26 free fermions in a floor plan of six rectangles

A · ·
B C D
E · F

The lettered columns are 1, 1 and 2 wide, and the rows, from the top, 1, 2 and 1 high. Spinless fermions fill the lowest 26 levels λₙ of the continuum −∇² in their union, which has hard walls. Bound each level and the total energy. How evenly do they spread?

Bounds are rounded outwards (lower ones down, upper ones up). Gaps and percentages come from the printed bounds.

With area 12, the Li–Yau bound on the sum is 2π×26²/12 ≥ 353.9. Cutting the region into rectangles, and freeing each side that isn't entirely wall, lowers every level. A rectangle's levels are π² times the sum of (half-waves/length)² along x and y:

piece | size | hard on | levels/π²
A | 1×1 | left, right, top | 1 + (1/2)² = 5/4; too high: 1 + (3/2)² = 13/4
B | 1×2 | left | (1/2)² + 0 = 1/4; (1/2)² + (1/2)² = 1/2; (1/2)² + 1 = 5/4; (3/2)² + 0 = 9/4; (1/2)² + (3/2)² = 5/2; (3/2)² + (1/2)² = 5/2; too high: (3/2)² + 1 = 13/4
C | 1×2 | bottom, top | 0 + (1/2)² = 1/4; 0 + 1 = 1; 1 + (1/2)² = 5/4; 1 + 1 = 2; 0 + (3/2)² = 9/4; too high: 1 + (3/2)² = 13/4
DF | 2×3 | right, bottom, top | (1/4)² + (1/3)² = 25/144; (1/4)² + (2/3)² = 73/144; (3/4)² + (1/3)² = 97/144; (3/4)² + (2/3)² = 145/144; (1/4)² + 1 = 17/16; (3/4)² + 1 = 25/16; (5/4)² + (1/3)² = 241/144; (1/4)² + (4/3)² = 265/144; (5/4)² + (2/3)² = 289/144; (3/4)² + (4/3)² = 337/144; (5/4)² + 1 = 41/16; (1/4)² + (5/3)² = 409/144; (7/4)² + (1/3)² = 457/144; too high: (3/4)² + (5/3)² = 481/144
E | 1×1 | left, right, bottom | 1 + (1/2)² = 5/4; too high: 1 + (3/2)² = 13/4

Hard partitions raise every level:

piece | size | levels/π²
A, E | 1×1 | 1 + 1 = 2; too high: 1 + 2² = 5
BC | 2×2 | (1/2)² + (1/2)² = 1/2; (1/2)² + 1 = 5/4; 1 + (1/2)² = 5/4; 1 + 1 = 2; (1/2)² + (3/2)² = 5/2; (3/2)² + (1/2)² = 5/2; 1 + (3/2)² = 13/4; (3/2)² + 1 = 13/4; (1/2)² + 2² = 17/4; 2² + (1/2)² = 17/4; too high: (3/2)² + (3/2)² = 9/2
DF | 2×3 | (1/2)² + (1/3)² = 13/36; (1/2)² + (2/3)² = 25/36; 1 + (1/3)² = 10/9; (1/2)² + 1 = 5/4; 1 + (2/3)² = 13/9; 1 + 1 = 2; (1/2)² + (4/3)² = 73/36; (3/2)² + (1/3)² = 85/36; (3/2)² + (2/3)² = 97/36; 1 + (4/3)² = 25/9; (1/2)² + (5/3)² = 109/36; (3/2)² + 1 = 13/4; 1 + (5/3)² = 34/9; (3/2)² + (4/3)² = 145/36; 2² + (1/3)² = 37/9; (1/2)² + 2² = 17/4; too high: 2² + (2/3)² = 40/9

Crouzeix–Raviart levels μₙ on triangles of diameter at most h give 1/λₙ ≤ 1/μₙ + (0.1893h)² (Liu). This proves λ₂₉ ≥ 39.6, which lets the Lehmann–Goerisch method turn 28 piecewise polynomial Ritz functions into lower bounds. Level by level, there are four lower bounds and two upper ones:

n | ≥ cut | ≥ enclosing 4×4 box | ≥ Liu | ≥ Lehmann | ≤ Ritz | ≤ partitioned
1 | 1.71 | 1.23 | 2.50 | 2.5136 | 2.5138 | 3.57
2 | 2.46 | 3.08 | 4.04 | 4.0624 | 4.0625 | 4.94
3 | 2.46 | 3.08 | 6.23 | 6.2505 | 6.2506 | 6.86
4 | 4.93 | 4.93 | 7.54 | 7.5816 | 7.5817 | 10.97
5 | 5.00 | 6.16 | 9.29 | 9.3682 | 9.3683 | 12.34
6 | 6.64 | 6.16 | 10.62 | 10.6867 | 10.6868 | 12.34
7 | 9.86 | 8.01 | 11.43 | 11.4879 | 11.4880 | 12.34
8 | 9.93 | 8.01 | 12.85 | 12.9271 | 12.9272 | 14.26
9 | 10.48 | 10.48 | 13.88 | 13.9695 | 13.9696 | 19.74
10 | 12.33 | 10.48 | 14.46 | 14.5514 | 14.5515 | 19.74
11 | 12.33 | 11.10 | 16.83 | 16.9413 | 16.9414 | 19.74
12 | 12.33 | 12.33 | 17.72 | 17.8587 | 17.8588 | 19.74
13 | 12.33 | 12.33 | 19.41 | 19.5887 | 19.5888 | 20.02
14 | 15.42 | 15.42 | 19.60 | 19.7392 | 19.7393 | 23.31
15 | 16.51 | 15.42 | 21.90 | 22.1289 | 22.1291 | 24.68
16 | 18.16 | 16.03 | 22.67 | 22.8941 | 22.8943 | 24.68
17 | 19.73 | 16.03 | 23.97 | 24.1965 | 24.1966 | 26.60
18 | 19.80 | 17.88 | 24.49 | 24.7616 | 24.7618 | 27.42
19 | 22.20 | 17.88 | 26.70 | 26.9819 | 26.9821 | 29.89
20 | 22.20 | 19.73 | 27.70 | 27.9858 | 27.9861 | 32.08
21 | 23.09 | 20.97 | 29.32 | 29.6977 | 29.6980 | 32.08
22 | 24.67 | 20.97 | 30.16 | 30.5087 | 30.5093 | 32.08
23 | 24.67 | 22.82 | 31.51 | 31.9652 | 31.9661 | 37.29
24 | 25.29 | 22.82 | 31.85 | 32.2954 | 32.2959 | 39.76
25 | 28.03 | 24.67 | 32.82 | 33.2526 | 33.2537 | 40.58
26 | 31.32 | 24.67 | 36.29 | 36.8264 | 36.8315 | 41.95

Below, bracketing sums the cut and partitioned columns, and the finer Liu row and the last row sum theirs. The other rows are separate runs. Rows with a polynomial degree use Lehmann–Goerisch and Ritz, on meshes that are plain or graded towards the re-entrant corners. Liu's totals are compared with the last upper bound.

method | size | total ≥ | total ≤ | gap/upper | time
bracketing | 5 and 4 pieces | 393 | 589 | 33% | –
Liu, h = 0.35 | 684 edges | 442.7 | – | 13% | 0.1 s
Liu, h = 0.088 | 11376 edges | 505.7 | – | 1.0% | 2.9 s
degree 2 | 205 functions | no bound, as Ritz value 28 is 41.59 | 532.3 | – | 10 ms
degree 3 | 487 functions | 498 | 513 | 2.9% | 40 ms
degree 3, graded | 847 functions | 502.6 | 512.0 | 1.8% | 70 ms
degree 5, graded | 3451 functions | 511.021 | 511.033 | 0.0023% | 0.3 s

A uniform gas would have 2.17 particles per unit area. The trial determinant has these densities, uncertified and rounded one by one:

1.38    ·    ·
2.34 2.36 2.45
1.38    · 2.02